Which operators carry a lower bound: 5 electrons in 4 orbitals of NC···F···CH=CH₂ with F 2.53 Å from C2 and 1.43 Å from C4

The reacting complex NC···F···CH=CH₂, with F 2.53 Å from C2 and 1.43 Å from C4, in a straight line. We keep 5 electrons in 4 localized ROHF/6-31G orbitals of the doublet, and freeze the other 32. Filled in the mean field: 1 = σ(F–C4), 2 = p(F). Half filled: 3 = sp(C2). Empty: 4 = σ*(F–C4).

Let a_p and b_p remove an up and a down electron from orbital p, and E_pq = a_p†a_q + b_p†b_q. Then H = Σ h_pq E_pq + ½ Σ (pq|rs) (E_pq E_rs − δ_qr E_ps) is defined by these rounded integrals, with h_pq = h_qp and (pq|rs) = (qp|rs) = (rs|pq). Any others are set to zero. That can drop small repulsion integrals. With that and the rounding, this H is only a model of the active space. Energies are in millihartree.
h11 = −3505, h22 = −3180, h33 = −1518, h44 = −2065, h12 = 2, h13 = −50, h14 = −564, h23 = 1, h24 = −1, h34 = 7
(11|11) = 857, (11|22) = 725, (11|33) = 208, (11|44) = 689, (22|22) = 892, (22|33) = 240, (22|44) = 565, (33|33) = 658, (33|44) = 188, (44|44) = 661
(12|12) = 60, (13|13) = 3, (14|14) = 187, (24|24) = 23, (34|34) = 3
(11|13) = 32, (11|14) = 144, (11|34) = −7, (22|13) = 20, (22|14) = 209, (22|34) = 4, (33|13) = −24, (33|14) = 32, (33|34) = 26, (44|13) = 28, (44|14) = 22, (44|34) = −14
(12|24) = 30, (13|34) = −2, (14|34) = 13

E₀ is the lowest energy of this finite-basis H for 5 electrons with total spin 1/2. ⟨H⟩ is linear in the moments γ_pq = ⟨E_pq⟩ and Γ(pq|rs) = ⟨E_pq E_rs⟩ − δ_qr γ_ps, the spin-free one- and two-electron reduced density matrices (RDMs). As H is real, we can take the state to be real, with γ_pq = γ_qp and Γ(pq|rs) = Γ(rs|pq) = Γ(qp|sr). Minimizing ⟨H⟩ over all values of the moments that meet a chosen set of necessary conditions is a semidefinite program, and gives a lower bound (the variational 2-RDM method, or bootstrap).

Our operators are the excitations E_pq, the triplet excitations M_pq = √6 b_p†a_q, the singlet pairs S_pq = b_q a_p + b_p a_q, the triplet pairs T_pq = √6 a_q a_p, the hole pairs S† and T†, and c_p = √2 a_p and c†. The square roots only clear fractions. Averaging a state over all directions of its spin leaves γ and Γ unchanged, so we always do so, for trial states too. Then γ and Γ determine the averages of our operators' products. Normal ordering gives
⟨E_pq†E_rs⟩ = δ_pr γ_qs + Γ(qp|rs)
⟨M_pq†M_rs⟩ = 3δ_pr γ_qs − Γ(qp|rs) − 2Γ(qs|rp)
⟨S_pq†S_rs⟩ = Γ(pr|qs) + Γ(ps|qr)
⟨T_pq†T_rs⟩ = Γ(pr|qs) − Γ(ps|qr)
For holes, add 2δ_pq w_rs + 2δ_rs w_pq − δ_ps w_rq − δ_rq w_ps to each Γ(pq|rs), where w = δ − γ.

The N-representability conditions that we impose are:
- Sum rules, two for the number of electrons and one for the total spin: R = Σ γ_pp − 5, R_pq = Σ_r Γ(pq|rr) − 4γ_pq and V = Σ Γ(pq|qp) + 4 are zero.
- Box bounds: 0 ≤ γ_pp ≤ 2, 0 ≤ Γ(pp|qq) ≤ 4, and any other γ is within ±1 and Γ within ±2.
- ⟨A†A⟩ ≥ 0 for each single operator A above.
- The square O†O has ⟨O†O⟩ ≥ 0 for every real combination O of the operators in a chosen basis, so that their moment matrix ⟨A†B⟩ is positive semidefinite. It has a block for each type of operator, and the constant 1 counts as type E. Complete blocks give the P (S, T), Q (S†, T†) and G (E, M) conditions.

This H is small enough to diagonalize, so we do that first. To make a trial state, we take the main kets of the exact lowest state, and optimize and round their amplitudes. This trial state, which we don't normalize, gives an upper bound. In its kets, pq creates the singlet pair a_p†b_q† + a_q†b_p†, pp creates a_p†b_p†, and a lone p creates a_p†.
ψ = 100|11 22 3⟩ − 9|22 44 3⟩ − |11 44 3⟩ − |14 22 3⟩ + |22 44 1⟩
Its energy is U ≈ −9483.279, and its correlation energy, counted from its first ket, is 17.3. The orbitals hold 1.98, 2.00, 1.00 and 0.02 electrons. By the gap we mean U minus the lower bound, and by a gain or loss a rise or fall of the lower bound. We also use E₀ to judge our progress and decide when to stop.

We start with all 73 operators in the basis. The bound is then −9483.361, and the gap is 0.082. Adding the T1 and T2 conditions as well, ⟨O†O + OO†⟩ ≥ 0 for every cubic O, would leave 0.044. The question is which of our operators the bound needs, if we let the gap grow to a limit of about 2.2. Choices are made before rounding, and ties or very near ties are broken arbitrarily. Gains, losses and computed bounds follow from the rounded gaps, so a very small gain or loss shows as zero. Moments, matrix entries, weights and other diagnostics are each rounded from unrounded values, so they can disagree in the last digits, or show as zero when small. Numbers are computed in floating point unless they are called proved. Proved bounds are rounded outwards, and the windows between them come from the printed numbers, as do percentages. By the minimizer we mean the optimal moments, taken near their analytic centre if they aren't unique.

Leaving aside the smallest blocks:
block | operators | gap without it | gap with no other block
E | 17 | 0.088 | 16.90
M | 16 | 0.451 | 27.18
S | 10 | 0.112 | 849
S† | 10 | 0.697 | 755
T | 6 | 0.082 | 2619
T† | 6 | 0.087 | 2560

The dual solution is a certificate: it writes ⟨H⟩ as the bound plus nonnegative terms, such as weighted squares. A term's slack is its value in ψ, so the slacks add up to the gap and show where the bound, or ψ, falls short. In a tight certificate, an operator's square can therefore have a large weight only if the operator nearly annihilates ψ. A certificate's split into squares isn't unique, so squares that we quote in different places can come from different splits.

These are some of the certificate's main squares:
weight | operator | slack
197 | M14 − 0.09 M41 + 0.06 M11 − 0.04 M44 + … | 0.020
126 | E14 + 0.19 E21 + 0.14 E22 − 0.49 + … | 0.005
110 | S44 − 0.21 S14 + 0.09 S11 − 0.07 S34 + … | 0.007
41 | S22† + 0.56 S11† + 0.07 S24† + 0.06 S44† + … | 0.001
24 | S11† − 0.18 S24† + 0.09 S13† + 0.09 S44† + … | 0.002
14 | E44 + E11 + 0.93 E22 − 3.86 + … | 0.002
To see why M14 and M41 go together, note that M14|22 44 3⟩ = −M41|11 22 3⟩. These kets have amplitudes −9 and 100 in ψ, so they cancel in M14 − 0.09 M41. Its square averages to 0.00030 in ψ, against 0.048 for M14 alone.
Since E14 puts an electron into the nearly full σ(F–C4), it nearly annihilates ψ, and its square averages to only 0.017 there.
Note that S44|22 44 3⟩ = S11|11 22 3⟩. These kets have amplitudes −9 and 100 in ψ, so they cancel in S44 + 0.09 S11. Its square averages to 0.00080 in ψ, against 0.033 for S44 alone.

We first remove the whole of blocks T, T†, c and c†, which leaves a gap of 0.087. We then try removing each operator in turn, and drop E12, E31, E32, E33, E34, M11, M22, M31, M32, S12, S24, S12† and S23†, which add little. That leaves a gap of 0.097. From here we remove one operator at a time. Removing an operator is like adding an infinite ε to its diagonal entry in the moment matrix. As ε grows, the bound falls at the rate Z, the operator's diagonal entry in the certificate's Gram matrix. But Z shrinks as other operators take over, at first over the range r = −Z/(dZ/dε). So Zr is a rough guide to the loss. It is usually too low, and far too low if the others can't take over fully. One extra solve gives Z and r for every operator, from the interior-point solver's Hessian on the central path at a barrier weight of gap/200. The first time, we try every removal by solving again. After that we try the four with the least Zr, five at random, and those that lost least when last tried. We take the one that loses least, and the tables show it with a random sample of the others that we tried.

Next we remove these, with the gap after each: M23 → 0.098; E21 → 0.100; E42 → 0.103; E24 → 0.106.

With 36 operators left, the gap is 0.106. We try 9 removals, and show 7.
operator | Z | r | Zr | loss
E23 | 4.6 | 0.0012 | 0.006 | 1.129
M12 | 0.32 | 0.018 | 0.006 | 0.011
M13 | 0.19 | 0.030 | 0.006 | 0.012
M14 | 165 | 0.00075 | 0.12 | 4.30
S14 | 23 | 0.00034 | 0.008 | 0.014
S23 | 0.0024 | 1.4 | 0.003 | 0.008
S44† | 0.57 | 0.28 | 0.16 | 0.424
We remove S23, which takes a singlet pair from p(F) and sp(C2).
The new minimizer has Γ(23|33) = −0.011 (0.000 in ψ; coefficient 0 in ⟨H⟩) and Γ(33|34) = −0.0004 (0.0000 in ψ; coefficient 52 in ⟨H⟩, counting every term with this moment). For A = S33, B = S34 and C = S23,
⟨A†A⟩ = 2Γ(33|33) = 0.00031
⟨A†B⟩ = 2Γ(33|34) = −0.0008, ⟨B†B⟩ = Γ(33|44) + Γ(34|43) = 0.006
⟨A†C⟩ = 2Γ(23|33) = −0.023, ⟨B†C⟩ = Γ(23|34) + Γ(24|33) = −0.005, ⟨C†C⟩ = Γ(22|33) + Γ(23|32) = 1.00
So O = A + 0.2B + 0.02C has ⟨O†O⟩ = −0.00033, against 0.00073 in ψ.

Next we remove M12, which leaves a gap of 0.122.

With 34 operators left, the gap is 0.122. We try 8 removals, and show 6.
operator | Z | r | Zr | loss
E11 | 96 | 0.00019 | 0.018 | 0.053
E22 | 90 | 0.00034 | 0.031 | 99.1
M13 | 0.18 | 0.031 | 0.006 | 0.010
S14 | 23 | 0.00036 | 0.008 | 0.014
S33† | 128 | 0.0019 | 0.24 | 0.182
S34† | 0.024 | 1.9 | 0.046 | 0.098
We remove M13, which moves an electron from sp(C2) to σ(F–C4) and flips its spin.
The new minimizer has Γ(12|43) = −0.012 (0.000 in ψ; coefficient 0 in ⟨H⟩), Γ(13|42) = −0.023 (0.000 in ψ; coefficient 0 in ⟨H⟩), γ33 = 1, γ44 = 0.017, Γ(11|33) = 1.983, Γ(13|31) = −0.990, Γ(22|44) = 0.033 and Γ(24|42) = −0.017. For O = M24 − 0.8 M13,
⟨O†O⟩ = [3γ44 − 2Γ(22|44) − Γ(24|42)] + 0.64[3γ33 − 2Γ(11|33) − Γ(13|31)] + 1.6[2Γ(12|43) + Γ(13|42)] = 0.002 + 0.015 − 0.075 = −0.058, against 0.016 in ψ.

With 33 operators left, the gap is 0.132. We try 18 removals, and show 9.
operator | Z | r | Zr | loss
E11 | 97 | 0.00020 | 0.019 | 0.064
E23 | 7.0 | 0.0015 | 0.011 | 1.976
E43 | 0.012 | 0.51 | 0.006 | 0.009
M14 | 196 | 0.0019 | 0.37 | 4.32
M42 | 0.022 | 3.6 | 0.079 | 0.096
M43 | 0.017 | 2.4 | 0.041 | 0.068
S22 | 0.021 | 1.6 | 0.034 | 0.055
S33 | 34 | 0.0026 | 0.088 | 2.001
S34† | 0.027 | 2.2 | 0.059 | 0.104
We remove E43, which moves an electron from sp(C2) to σ*(F–C4).

With 32 operators left, the gap is 0.141. We try 13 removals, and show 7.
operator | Z | r | Zr | loss
E44 | 118 | 0.00025 | 0.030 | 0.131
M34 | 0.13 | 0.062 | 0.008 | 0.059
M44 | 67 | 0.0019 | 0.13 | 4.79
S13 | 0.050 | 0.66 | 0.033 | 0.046
S22 | 0.024 | 1.8 | 0.043 | 0.068
S44 | 123 | 0.00088 | 0.11 | 0.117
S13† | 3.3 | 0.082 | 0.27 | 1.063
We remove S13, which takes a singlet pair from σ(F–C4) and sp(C2).
The new minimizer has Γ(14|34) = −0.0132 (−0.0099 in ψ; coefficient 26 in ⟨H⟩) and Γ(24|24) = −0.029 (−0.020 in ψ; coefficient 23 in ⟨H⟩). For A = S44, B = S11, C = S13 and D = S22,
⟨A†A⟩ = 2Γ(44|44) = 0.03333
⟨A†B⟩ = 2Γ(14|14) = −0.3583, ⟨B†B⟩ = 2Γ(11|11) = 3.966
⟨A†C⟩ = 2Γ(14|34) = −0.0265, ⟨B†C⟩ = 2Γ(11|13) = 0.014, ⟨C†C⟩ = Γ(11|33) + Γ(13|31) = 0.99
⟨A†D⟩ = 2Γ(24|24) = −0.059, ⟨B†D⟩ = 2Γ(12|12) = 0.01, ⟨C†D⟩ = 2Γ(12|32) = 0.00, ⟨D†D⟩ = 2Γ(22|22) = 4.00
So O = A + 0.09B + 0.03C + 0.01D has ⟨O†O⟩ = −0.00042, against 0.00011 in ψ.

With 31 operators left, the gap is 0.187. We try 12 removals, and show 8.
operator | Z | r | Zr | loss
1 | 2429 | 0.000033 | 0.080 | 0.411
E11 | 193 | 0.00033 | 0.064 | 0.107
E41 | 0.82 | 0.091 | 0.075 | 0.832
M43 | 0.042 | 7.6 | 0.32 | 0.948
M44 | 38 | 0.0019 | 0.072 | 4.76
S22 | 0.012 | 1.5 | 0.018 | 0.028
S11† | 31 | 0.0014 | 0.043 | 110.9
S44† | 0.39 | 0.31 | 0.12 | 0.564
We remove S22, which takes a singlet pair from p(F).
The new minimizer has Γ(24|24) = −0.0329 (−0.020 in ψ; coefficient 23 in ⟨H⟩), Γ(34|34) = −0.00049 (0.0000 in ψ; coefficient 3 in ⟨H⟩), Γ(11|11) = 1.983, Γ(12|12) = 0.003, Γ(13|13) = 0.0000, Γ(14|14) = −0.1792, Γ(22|22) = 2.00, Γ(23|23) = 0.000, Γ(33|33) = 0.0007 and Γ(44|44) = 0.01653. For O = S44 + 0.4 S33 + 0.09 S11 + 0.02 S22,
⟨O†O⟩ = 2Γ(44|44) + 0.32Γ(33|33) + 0.0162Γ(11|11) + 0.0008Γ(22|22) + 1.6Γ(34|34) + 0.36Γ(14|14) + 0.08Γ(24|24) + 0.144Γ(13|13) + 0.032Γ(23|23) + 0.0072Γ(12|12) = 0.06701 (diagonal) − 0.06791 (cross terms) = −0.00090, against 0.00082 in ψ.

With 30 operators left, the gap is 0.215. We try 10 removals, and show 8.
operator | Z | r | Zr | loss
E11 | 211 | 0.00043 | 0.091 | 0.116
E13 | 1.6 | 0.011 | 0.018 | 44.0
M34 | 0.59 | 0.062 | 0.037 | 0.122
M42 | 0.037 | 6.6 | 0.24 | 0.218
S11 | 0.11 | 0.15 | 0.017 | 0.044
S34 | 6.6 | 0.053 | 0.35 | 3.19
S11† | 18 | 0.0011 | 0.020 | 120.3
S34† | 0.038 | 10 | 0.38 | 0.714
We remove S11, which takes a singlet pair from σ(F–C4).
The new minimizer has Γ(34|34) = −0.0022 (0.0000 in ψ; coefficient 3 in ⟨H⟩), Γ(11|11) = 1.98, Γ(13|13) = 0.000, Γ(14|14) = −0.180, Γ(33|33) = 0.0007 and Γ(44|44) = 0.0163. For O = S44 + 0.9 S33 + 0.1 S11,
⟨O†O⟩ = 2Γ(44|44) + 1.62Γ(33|33) + 0.02Γ(11|11) + 3.6Γ(34|34) + 0.4Γ(14|14) + 0.36Γ(13|13) = 0.0326 + 0.0011 + 0.0396 − 0.0079 − 0.0720 + 0.0000 = −0.0066, against 0.0012 in ψ.

With 29 operators left, the gap is 0.259. We try 15 removals, and show 9.
operator | Z | r | Zr | loss
E13 | 1.8 | 0.011 | 0.020 | 44.0
E23 | 7.3 | 0.0014 | 0.010 | 1.971
E44 | 251 | 0.00081 | 0.20 | 0.227
M24 | 119 | 0.0060 | 0.71 | 128.5
M34 | 1.3 | 0.071 | 0.092 | 0.382
M42 | 0.037 | 7.1 | 0.26 | 0.224
M44 | 22 | 0.0071 | 0.16 | 5.00
S14 | 83 | 0.0012 | 0.10 | 0.272
S44 | 1.6 | 0.014 | 0.022 | 0.026
We remove S44, which takes a singlet pair from σ*(F–C4).
The new minimizer has Γ(34|34) = −0.0033 (0.0000 in ψ; coefficient 3 in ⟨H⟩). For A = S33, B = S14 and C = S44,
⟨A†A⟩ = 2Γ(33|33) = 0.0010
⟨A†B⟩ = 2Γ(13|43) = −0.0001, ⟨B†B⟩ = Γ(11|44) + Γ(14|41) = 0.0010
⟨A†C⟩ = 2Γ(34|34) = −0.0066, ⟨B†C⟩ = 2Γ(14|44) = 0.0047, ⟨C†C⟩ = 2Γ(44|44) = 0.032
So O = A − 0.7B + 0.3C has ⟨O†O⟩ = −0.0014, against 0.0018 in ψ.

With 28 operators left, the gap is 0.285. We try 11 removals, and show 8.
operator | Z | r | Zr | loss
E11 | 293 | 0.0013 | 0.38 | 0.212
E13 | 1.7 | 0.026 | 0.044 | 44.0
E14 | 89 | 0.0010 | 0.089 | 99.7
E23 | 7.7 | 0.0013 | 0.010 | 1.971
E41 | 0.73 | 0.10 | 0.073 | 0.892
M24 | 122 | 0.0055 | 0.67 | 128.7
M42 | 0.035 | 7.0 | 0.25 | 0.208
S34† | 0.047 | 7.0 | 0.33 | 0.805
We remove M42, which moves an electron from p(F) to σ*(F–C4) and flips its spin. That makes S44† matter more: its loss rises from 0.921 to 48.0.
The new minimizer has Γ(14|22) = −0.044 (−0.036 in ψ; coefficient 418 in ⟨H⟩) and Γ(24|24) = −0.051 (−0.020 in ψ; coefficient 23 in ⟨H⟩). For A = M24, B = M21 and C = M42,
⟨A†A⟩ = 3γ44 − 2Γ(22|44) − Γ(24|42) = 0.0023
⟨A†B⟩ = 3γ14 − Γ(12|24) − 2Γ(14|22) = 0.0030, ⟨B†B⟩ = 3γ11 − 2Γ(11|22) − Γ(12|21) = 0.004
⟨A†C⟩ = −3Γ(24|24) = 0.154, ⟨B†C⟩ = −3Γ(12|42) = 0.00, ⟨C†C⟩ = 3γ22 − 2Γ(22|44) − Γ(24|42) = 5.95
So O = A − 0.4B − 0.03C has ⟨O†O⟩ = −0.0033, against 0.0025 in ψ.

Next we remove S14, which leaves a gap of 0.804.

With 26 operators left, the gap is 0.804. We try 11 removals, and show 7.
operator | Z | r | Zr | loss
E11 | 247 | 0.0014 | 0.35 | 0.291
E23 | 5.8 | 0.0028 | 0.016 | 1.976
E44 | 248 | 0.0015 | 0.37 | 0.371
M33 | 0.0056 | 10 | 0.056 | 0.409
S33 | 14 | 0.0093 | 0.13 | 5.00
S24† | 57 | 0.0024 | 0.14 | 6.05
S44† | 0.67 | 0.60 | 0.40 | 48.5
We remove E11, which counts the electrons in σ(F–C4).
The new minimizer has Γ(22|23) = −0.022 (0.000 in ψ; coefficient 0 in ⟨H⟩) and γ23 = −0.022 (0.000 in ψ; coefficient 2 in ⟨H⟩). For A = E23, B = E44, C = E11 and D = E22,
⟨A†A⟩ = γ33 + Γ(23|32) = 0.0029
⟨A†B⟩ = Γ(23|44) = 0.0081, ⟨B†B⟩ = γ44 + Γ(44|44) = 0.034
⟨A†C⟩ = Γ(11|23) = −0.0365, ⟨B†C⟩ = Γ(11|44) = 0.006, ⟨C†C⟩ = γ11 + Γ(11|11) = 3.965
⟨A†D⟩ = γ23 + Γ(22|23) = −0.0441, ⟨B†D⟩ = Γ(22|44) = 0.038, ⟨C†D⟩ = Γ(11|22) = 3.959, ⟨D†D⟩ = γ22 + Γ(22|22) = 3.994
So O = A − 0.6B − 0.5C + 0.5D has ⟨O†O⟩ = −0.011, against 0.0010 in ψ.

With 25 operators left, the gap is 1.095. We try 11 removals, and show 5.
operator | Z | r | Zr | loss
E23 | 4.0 | 0.0054 | 0.022 | 1.97
E44 | 0.66 | 0.028 | 0.018 | 0.091
M33 | 0.0055 | 7.9 | 0.043 | 0.401
M43 | 0.093 | 21 | 2.0 | 3.39
S34† | 0.092 | 5.0 | 0.46 | 1.164
We remove E44, which counts the electrons in σ*(F–C4).
The new minimizer has Γ(23|44) = 0.059 (0.00 in ψ; coefficient 0 in ⟨H⟩), γ33 = 1, γ44 = 0.02, Γ(23|32) = −0.997 and Γ(44|44) = 0.01. For O = E23 − 0.8 E44,
⟨O†O⟩ = [γ33 + Γ(23|32)] + 0.64[γ44 + Γ(44|44)] − 1.6Γ(23|44) = 0.003 + 0.019 − 0.094 = −0.072, against 0.021 in ψ.

With 24 operators left, the gap is 1.186. We try 9 removals, and show 6.
operator | Z | r | Zr | loss
E13 | 6.0 | 0.054 | 0.32 | 63.9
M14 | 211 | 0.018 | 3.8 | 17.77
M33 | 0.0057 | 7.6 | 0.043 | 0.410
S33 | 31 | 0.0033 | 0.10 | 6.54
S34 | 5.5 | 0.013 | 0.072 | 6.54
S34† | 0.079 | 4.9 | 0.39 | 1.101
We remove M33, which flips the spin in sp(C2).
The new minimizer has Γ(13|34) = 0.15 (0.01 in ψ; coefficient −4 in ⟨H⟩). For A = M14, B = M33 and C = M41,
⟨A†A⟩ = 3γ44 − 2Γ(11|44) − Γ(14|41) = 0.052
⟨A†B⟩ = −2Γ(13|34) − Γ(14|33) = −0.28, ⟨B†B⟩ = 3γ33 − 3Γ(33|33) = 3.00
⟨A†C⟩ = −3Γ(14|14) = 0.55, ⟨B†C⟩ = −2Γ(13|34) − Γ(14|33) = −0.28, ⟨C†C⟩ = 3γ11 − 2Γ(11|44) − Γ(14|41) = 5.94
So O = A + 0.1B − 0.1C has ⟨O†O⟩ = −0.019, against 0.031 in ψ.

Every removal that we try now would take the gap past our limit, so we stop. A check of all the removals shows that the cheapest, of E23, would raise it to 3.49. We end with these 23 operators, for which the bound is −9484.875 and the gap is 1.596:
Block E: 1, E13, E14, E22, E23, E41
Block M: M14, M21, M24, M34, M41, M43, M44
Block S: S33, S34
Block S†: all but S12† and S23†

Losses don't add. Two operators that can stand in for each other lose more together than the sum, and two that need each other lose less. We try a random 40 of the 175 pairs that share an orbital or a block. These are the three that lose most relative to the sum, the two that lose least, and three more at random:
A | B | without A | without B | without both
E22 | M21 | 239.9 | 126.2 | 828
E41 | S34 | 2.63 | 6.37 | 10.39
M14 | M24 | 17.36 | 128.2 | 139.4
M21 | M44 | 126.2 | 42.3 | 162.6
M43 | S34 | 3.02 | 6.37 | 48.0
S34 | S33† | 6.37 | 33.7 | 121.7
S11† | S22† | 578 | 285.0 | 743
S22† | S44† | 285.0 | 48.2 | 288.1

For comparison, a greedy search upwards from an empty basis picks these, with the gap after each: E14 and E44 → 2143; E33 → 1729; E41 → 1385; E22 → 1102; E34 → 852; E13 → 610; the constant → 455; M12, M21 and M24 → 93.7; M42 → 48.8; E43 → 30.9; E31 → 24.29; S11† and S44† → 12.47; M22 → 6.67; E23 → 4.78; S14† → 2.953; S22† → 1.929; S13† → 1.698; S33† → 1.442; S34† → 1.362.

For a proof in whole numbers, we take the conditions that we chose, and leave out operators or split blocks wherever that loses little. We then search for whole numbers near their sum-of-squares certificate for 100⟨H⟩, by lattice reduction and simulated annealing, having found nothing good enough for 10⟨H⟩, 20⟨H⟩ or 40⟨H⟩. Each Gram matrix Z below is given by its lower triangle. It is positive semidefinite, since in Gaussian elimination every pivot is positive, and so Σ Z_AB ⟨A†B⟩ ≥ 0.

E14: 30079
1: −20385 21343
E22: 10504 −10898 5567
E23: −34 100 0 1790
E13: 1100 −2867 1450 0 653
E41: 2792 −1934 996 0 112 260
Pivots: 30079, 7528, 1.5, 80, 14, 0.24

M14: 21046
M24: −67 3720
M21: 72 −3000 2525
M44: 627 33 −67 862
M34: −989 0 −34 592 523
M41: −1924 0 0 −53 94 176
M43: −426 0 0 0 28 39 9
Pivots: 21046, 3720, 106, 827, 18, 0.04, 0.07

S33: 4236
S34: 1138 340
Pivots: 4236, 34

S14†: 25234
S33†: −100 19985
S22†: 1500 0 10494
S24†: −201 0 0 8220
S11†: 5500 75 1500 108 3959
S13†: −1100 −1475 0 −34 1325 1847
S44†: 261 117 575 50 393 152 62
S34†: 350 −38 0 0 −56 −200 −12 28
Pivots: 25234, 19985, 10405, 8218, 2625, 755, 0.05, 0.27

Single squares, with |O|² = O†O: 2664|E34|² + 11172|S23†|² + 16525|S12†|² + 10762|T23†|² + 13451|T14†|² + 5848|T12†|²
Sum rules: −97313 R + 36032 R11 + 1100 R13 + 6800 R14 + 19145 R22 − 17079 R33 + 800 R34 + 36575 R44 − 1100 V
Subtract the averages of all these from 100⟨H⟩. For example, these coefficients of 100⟨H⟩ split as follows:
γ14: −112800 = −44638 (E) − 18318 (M) − 22644 (S†) − 27200 (sum rules)
Γ(11|14): 28800 = 22000 (S†) + 6800 (sum rules)
Γ(12|21): 6000 = 10677 (single squares) − 2525 (M) − 2200 (sum rules) + 48 (remainder)
Γ(13|31): 300 = 653 (E) + 1847 (S†) − 2200 (sum rules)
Γ(14|14): 18700 = 5584 (E) + 11544 (M) + 1572 (S†)
Γ(14|22): 41800 = 23000 (E) + 12000 (M) + 6800 (sum rules)
Γ(14|33): 6400 = −400 (S†) + 6800 (sum rules)
The remainder is −947926 − 83γ11 − 2γ12 − 155γ22 + 52Γ(11|44) + 48Γ(12|21) − 2Γ(24|44) + 2637Γ(33|33) + 37Γ(44|44), which by the box bounds is at least −948504.
So E₀ ≥ −948504/100. The computed bound was −9484.875, so this shorter proof gives up 0.165.

With the trial state, we have proved −9485.040 ≤ E₀ ≤ −9483.279, a window of 1.761, or 10% of ψ's correlation energy. Our earlier diagonalization gave E₀ ≈ −9483.323, so the lower bound is off by 1.717 and the upper by 0.044.